Gap of a frustration-free condensate with 3 modes

N bosons with annihilators a, b, c have the Hamiltonian H/N, where H = B₁†B₁ + B₂†B₂ + B₃†B₃ + B₄†B₄ + B₅†B₅ + B₆†B₆ and
B₁ = a² − 2ab
B₂ = a² − 4b²
B₃ = ab − 2b²
B₄ = ac − 2bc
B₅ = b² − c²
B₆ = bc − c²
Bound the least nonzero level Δ as N → ∞.

All bounds are rounded outwards (lower ones down, upper ones up). The percentage width comes from the printed bounds.

H is a sum of positive terms hᵢⱼ, one for each pair of particles. On monomials in the creation operators it acts by differentiation, and is an integer matrix. Two particles: H = [[4,−2,0,−8,0,0], [−4,5,0,−4,0,0], [0,0,1,0,−2,0], [−8,−2,0,42,0,−2], [0,0,−2,0,5,−2], [0,0,0,−2,−1,4]] on a²,ab,ac,b²,bc,c². So a pair term has norm at most 43.84.

Upper bounds. A condensate φ on which every B vanishes has zero energy. Move one boson to an eigenvector of the weighted sum of ∇B∇Bᵀ/|φ|². That state is an eigenstate of H/N up to an error of order 1/√N, so each nonzero eigenvalue x is at least Δ. For example, by amplitudes a:b:c,
2:1:1 has [[22,−44,0], [−44,93,−5], [0,−5,5]]/6, x(3x² − 60x + 55) = 0, so Δ ≤ (30 − 7√15)/3 ≤ 0.9631.

Lower bounds. H² sums products of pair terms that coincide (≥ 0), share one particle (T) or are disjoint (R ≥ 0). If T + tR ≥ κH for n particles and some fixed t, averaging over the n-subsets of N particles gives T + tR(n − 3)/(N − 3) ≥ κH(N − 2)/(n − 2). For large N the left side is at most H², so Δ ≥ κ/(n − 2). For n = 3, κ is the least generalized eigenvalue away from the zero mode. On the class of connected states on which H acts:
a³,a²b,a²c,ab²,abc,ac²,b³,b²c,bc²,c³: H = [[12,−4,0,−8,0,0,0,0,0,0], [−12,14,0,−8,0,0,−24,0,0,0], [0,0,6,0,−4,0,0,−8,0,0], [−24,−8,0,52,0,−2,−12,0,0,0], [0,0,−8,0,11,−2,0,−8,0,0], [0,0,0,−2,−1,6,0,0,−4,0], [0,−8,0,−4,0,0,126,0,−2,0], [0,0,−8,0,−4,0,0,52,−2,−6], [0,0,0,0,0,−4,−6,−2,14,−6], [0,0,0,0,0,0,0,−2,−2,12]], T = [[120,−36,0,−120,0,0,192,0,0,0], [−108,330,0,−176,0,8,−2184,0,32,0], [0,0,34,0,−22,4,0,−72,16,0], [−360,−176,0,1090,0,−24,−1476,0,24,0], [0,0,−44,0,110,−16,0,−260,20,24], [0,8,4,−24,−8,26,48,16,−56,12], [192,−728,0,−492,0,16,10608,0,−188,12], [0,0,−72,0,−130,16,0,914,−106,−96], [0,32,16,24,10,−56,−564,−106,156,−90], [0,0,0,0,4,4,12,−32,−30,102]], κ = −0.6968
That proves nothing.

Lower bounds on Δ as n grows. Knabe's version uses only the n-particle gap ε and the pair term's norm, and the other columns are κ/(n − 2):
n | largest matrix | gap ε of H ≥ | Knabe (ε − 43.84)/(n − 2) | t = 0 | t = 1 | t = 100 | seconds
3 | 10 | 0.3176 | none | fails (≈ −0.70) | fails (≈ −0.70) | fails (≈ −0.70) | 0.01
4 | 15 | 0.5632 | none | fails (≈ −0.17) | fails (≈ −0.10) | 0.768 | 0.02
5 | 21 | 0.8674 | none | fails (≈ −0.090) | 0.0195 | 0.880 | 0.02
7 | 36 | 1.662 | none | fails (≈ −0.022) | 0.145 | 0.932 | 0.03
10 | 66 | 3.345 | none | 0.0249 | 0.277 | 0.949 | 0.05
15 | 136 | 7.49 | none | 0.0605 | 0.460 | 0.9560 | 0.1
25 | 351 | 19.46 | none | 0.0902 | 0.702 | 0.9594 | 0.9

So 0.9594 ≤ Δ ≤ 0.9631, a width of 0.38% of the upper bound. A worst state (uncertified) at n = 25, t = 100 has mean composition 65:16:19%, against 67:17:17% (100% in all before rounding) for the best condensate above.